Barta's bound for the Heisenberg model on a 9-site fragment of the honeycomb lattice

For 9 spins 1/2, H = Σ Sᵢ·Sⱼ over 8 bonds: 1–3, 2–3, 3–4, 4–5, 5–6, 6–8, 7–8, 8–9. Bound the lowest energy E with total Sᶻ = 3/2, and the step from E to the lowest energy with Sᶻ = 5/2.

Bounds are rounded outwards (lower ones down, upper ones up) unless marked “about”. Errors and the step's range come from the printed bounds.

Rotating the sublattice {3,5,8} by π about z (Marshall) makes every exchange element −1/2, so E ≥ min Hψ/ψ for any ψ > 0 on the 84 configurations with 3 spins down. By Lieb–Mattis the ground state has spin (6 − 3)/2 = 3/2, so E is its energy. If a counts antiparallel bonds, ψ = 1 has Hψ/ψ = 2 − a. As a is at most 8 and averages 8×2×3×6/(9×8) = 4, −6 ≤ E ≤ −2.000.

Take ψ = tᵃ with t = 1.41. Exchanging an antiparallel bond's spins adds −½t^(the change in a) to the diagonal energy. The worst configuration at each a:
a | configurations | down spins of the worst | Hψ/ψ
8 | 1 | {3,5,8} | −2 − ½(6t⁻² + 2t⁻³) ≥ −3.866
6 | 10 | {3,4,8} | −1 − ½(t² + 2 + t⁻¹ + 2t⁻²) ≥ −3.852
5 | 14 | {3,5,6} | −0.5 − ½(t³ + 1 + 2t⁻² + t⁻³) ≥ −3.083
4 | 30 | {3,4,7} | −½(2t² + 2) ≥ −2.989
3 | 22 | {1,5,6} | 0.5 − ½(t³ + 2t²) ≥ −2.890
2 | 5 | {4,5,6} | 1 − ½(2t³) ≥ −1.804
1 | 2 | {1,2,3} | 1.5 − ½(t³) ≥ 0.098
So E ≥ −3.866. Raising t worsens the row a = 6, and lowering it a = 8. Numerically, those values of a hold 42% and 41% of the true state's weight.

For comparison, H is the sum of the stars of 2 and 3 bonds around {3,5,8}, with the minima −(2 + 2)/4 and −(3 + 2)/4, so E ≥ −1 − 2×1.25 = −3.5.

The eigenvector certifies −3.35848 ≤ E ≤ −3.35847. Barta's and Rayleigh's bounds, each optimized, with parameters counted after symmetry and errors relative to that upper end:
  tᵃ (1 parameter): −3.854 (15%) and −3.145 (6.4%)
  a factor per bond and site (6 parameters): −3.415 (1.7%) and −3.254 (3.1%)
  + pairs at distance 2 (10 parameters): −3.386 (0.82%) and −3.35835 (0.0036%)
  + all pairs (12 parameters): −3.379 (0.61%) and −3.35843 (0.0012%)
Rayleigh's best t is about 1.852, and at its unrounded value Barta's bound is about −6.1.

With 2 spins down, such functions give [−2.193791, −2.19379]. So by them alone the step lies between −2.193791 + 3.35843 = 1.164639 and −2.19379 + 3.379 = 1.18521. That sector's eigenvector certifies [−2.193791, −2.193790], and the two eigenvectors narrow the difference to [1.164679, 1.16469].